Moment hierarchy for the spin-2 Heisenberg model on the bilayer maple-leaf lattice, J = (1, 0.4, 0.5, 0.2)

Spins 2 sit on the infinite bilayer maple-leaf lattice. Its 2D cell has twelve sites (A1 to A12), and A10(0,−1) is A10 shifted by (0,−1) cells. Each cell's 36 bonds form four symmetry classes:
class 1, J₁ = 1: A1–A2, A1–A4, A2–A4, A3–A5, A3–A10, A5–A10, A6–A9, A6–A12, A7–A8, A7–A11, A8–A11, A9–A12 (in a layer, making triangles)
class 2, J₂ = 0.4: A1–A10(0,−1), A2–A5(1,0), A3–A4, A6–A11, A7–A9(−1,0), A8–A12(0,1) (in a layer, making dimers)
class 3, J₃ = 0.5: A1–A3(0,−1), A1–A5(1,0), A2–A3, A2–A10(1,0), A4–A5, A4–A10(0,−1), A6–A7, A6–A8(0,−1), A7–A12(−1,0), A8–A9(−1,0), A9–A11, A11–A12(0,1) (in a layer, making hexagons)
class 4, J₄ = 0.2: A1–A12, A2–A9, A3–A11, A4–A6, A5–A7, A8–A10 (rungs, making dimers)
H = Σ J Sᵢ·Sⱼ counts each bond once, with ħ = 1. Bound the ground-state energy per site, e.

Bounds and proved ranges are rounded outwards (lower ends down, upper ends up). Gaps and percentages come from the printed numbers.

Let c₁, c₂, c₃, c₄ be the means of ⟨S·S⟩ over each class. Then e = c₁ + 0.2 c₂ + 0.5 c₃ + 0.1 c₄. Adding angular momenta shows 2c₃ ≥ −10 on a two-arm star (A1, A3(0,−1), A5(1,0)), 2c₃ + c₄ ≥ −14 on a three-arm star (A1, A12, A3(0,−1), A5(1,0)), c₁ + c₂ + c₃ ≥ −9 on a triangle (A1, A4, A10(0,−1)) and 3c₁ ≥ −9 on a triangle (A1, A2, A4). Multiplying by 0.05, 0.1, 0.2 and 4/15 and summing gives e ≥ −6.1000.

Any state bounds e from above. These repeat a unit along the given cell vectors, perhaps with commuting or disjoint gates on top, so that interval arithmetic can evaluate them on the infinite lattice.
optimized unit | repeated by | e ≤
24 unentangled spins | (1,2) (1,0) | −3.7390
24 spins with 72 commuting gates exp(−iθSᶻSᶻ), one a bond, in local axes | (1,2) (1,0) | −4.1229
four 6-site clusters | (1,2) (1,0) | −4.1093
four 6-site clusters joined by eleven 2-site gates | (1,2) (1,0) | −4.1622

The matrix ⟨P†Q⟩ over any list of operators is positive semidefinite in every state. A ground state averaged over symmetries keeps its energy, so entries can be equated under translations and 12 point operations, and many vanish or coincide by spin symmetries and time reversal. Optimizing over the remaining entries, or moments, is a semidefinite program, whose dual certificate is verified in interval arithmetic. The list is centred on A1, with 1 included, and reach is the sum of an operator's sites' distances from the centre, in bonds. For example, with A1, A2, A10(0,−1) as sites 0 to 2, the matrix's real part, summed over components, includes
P \ Q | S₀ | S₁ | S₂ | iS₀×S₁ | iS₀×S₂
S₀ | 6 | c₁ | c₂ | −c₁ | −c₂
S₁ | c₁ | 6 | ⟨S₁·S₂⟩ | c₁ | 0
S₂ | c₂ | ⟨S₁·S₂⟩ | 6 | 0 | c₂
iS₀×S₁ | −c₁ | c₁ | 0 | 36 − c₁ − ⟨(S₀·S₁)²⟩ | 6⟨S₁·S₂⟩ − Re⟨(S₀·S₁)(S₀·S₂)⟩
iS₀×S₂ | −c₂ | 0 | c₂ | 6⟨S₁·S₂⟩ − Re⟨(S₀·S₁)(S₀·S₂)⟩ | 36 − c₂ − ⟨(S₀·S₂)²⟩

rung | operators added (how many) | moments | e ≥ | relative gap to −4.1622 | uncertified c₁, c₂, c₃, c₄ | seconds
1 | Sᵢ to reach 1 (7) | 12 | −6.2154 | 49% | −3.00, 0.69, −5.51, −6.00 | <0.1
2 | Sᵢ to reach 2 (21) | 46 | −6.2154 | 49% | −3.00, 0.69, −5.51, −6.00 | <0.1
3 | Sᵢ·Sⱼ on bonds to reach 3 (32) | 223 | −6.2154 | 49% | −3.00, 0.69, −5.51, −6.00 | <0.1
4 | Sᵢ×Sⱼ on bonds to reach 2 (10) | 251 | −4.8890 | 17% | −2.56, 0.32, −3.99, −3.99 | <0.1
5 | rank-2 SᵢSⱼ on bonds to reach 2 (10) | 251 | −4.8890 | 17% | −2.56, 0.32, −3.99, −3.99 | <0.1
6 | products of spins two steps apart to reach 2 (75) | 1069 | −4.8096 | 16% | −2.55, 0.47, −3.94, −3.86 | 0.5
7 | three-spin products to reach 2 (60) | 1349 | −4.7534 | 14% | −2.48, 0.39, −3.93, −3.85 | 1
8 | Sᵢ to reach 3 (45); Sᵢ·Sⱼ on bonds to reach 4 (42); Sᵢ×Sⱼ on bonds to reach 4 (42); rank-2 SᵢSⱼ on bonds to reach 4 (42); products of spins two steps apart to reach 3 (135) | 3992 | −4.7038 | 13% | −2.46, 0.42, −3.89, −3.82 | 15
Rank 2 is the symmetric traceless part of the tensor product, and pairs two steps apart get all three products. Three-spin products live on connected triples, as Sᵢ(Sⱼ·Sₖ) and Sᵢ·(Sⱼ×Sₖ). The levels of a two-arm star require 2c₃ ≥ −10, but rungs 1, 2 and 3 have −11.02, −11.02 and −11.02. Rung 4 has −7.98.

Starting from rung 7's −4.7534, each group of operators is either dropped or extended by one shell, and the extensions' gains were used to choose rung 8:
operators | e ≥ if dropped | next reach (how many) | moments | e ≥ if extended
Sᵢ | −4.8299 | 3 (45) | 2154 | −4.7278
Sᵢ·Sⱼ on bonds | −4.7745 | 4 (42) | 1516 | −4.7525
Sᵢ×Sⱼ on bonds | −4.7864 | 3 (32) | 1944 | −4.7234
rank-2 SᵢSⱼ on bonds | −4.7534 | 3 (32) | 1944 | −4.7534
products of spins two steps apart | −4.8192 | 3 (135) | 2133 | −4.7354
three-spin products | −4.8096 | not run | – | –
Dropping Sᵢ costs most, 0.0765 or 13% of that rung's gap. Of the extensions that were run, that of Sᵢ×Sⱼ on bonds gains most, 0.03 or 5.1% of that rung's gap. Adding Sᵢ×Sⱼ on bonds gained 1.3264 at first, but only 0.033 of that is lost by dropping them now.

Rung 8 raises the −6.1000 worked out above to −4.7038, with a separate certificate that isn't printed. So −4.7038 ≤ e ≤ −4.1622, which is 0.4232 to 0.9648 below the unentangled state's −3.7390. Minimizing and maximizing a mean under rung 7 and e ≤ −4.1622 bounds it too.
symmetry-averaged mean | rung 8, uncertified | best trial state | proved range
c₁ | −2.463 | −2.320 | −2.880 to −1.514
c₂ | 0.423 | 0.201 | −3.159 to 3.234
c₃ | −3.887 | −3.088 | not run
c₄ | −3.822 | −3.379 | −5.316 to 2.504
S·S on A1–A6 (2 steps) | 1.831 | not run | −1.353 to 2.285
S·S on A1–A7(1,0) (2 steps) | 3.312 | not run | ≥ −2.693
S·S on A1–A10(1,−1) (3 steps) | −3.327 | not run | ≥ −5.594
S·S on A1–A11 (3 steps) | −2.921 | not run | not run
S·S on A1–A8(1,−1) (4 steps) | 3.337 | not run | not run

At other values of the spin S, rung 7 and a state with commuting gates, its repeating unit and angles chosen afresh for each row, give these bounds, beside the rung's uncertified means, all divided by S²:
S | e/S² ≥ | e/S² ≤ | relative gap | c₁ | c₂ | c₃ | c₄ | S·S on A1–A6
1/2 | −1.6735 | −1.3556 | 23% | −0.92 | −0.03 | −1.32 | −0.85 | 0.38
1 | −1.3594 | −1.1309 | 20% | −0.76 | 0.06 | −1.04 | −0.91 | 0.42
3/2 | −1.2440 | −1.0636 | 17% | −0.67 | 0.09 | −1.00 | −0.95 | 0.45
5/2 | −1.1559 | −1.0112 | 14% | −0.59 | 0.10 | −0.97 | −0.97 | 0.47
3 | −1.1347 | −0.9982 | 14% | −0.58 | 0.11 | −0.96 | −0.98 | 0.48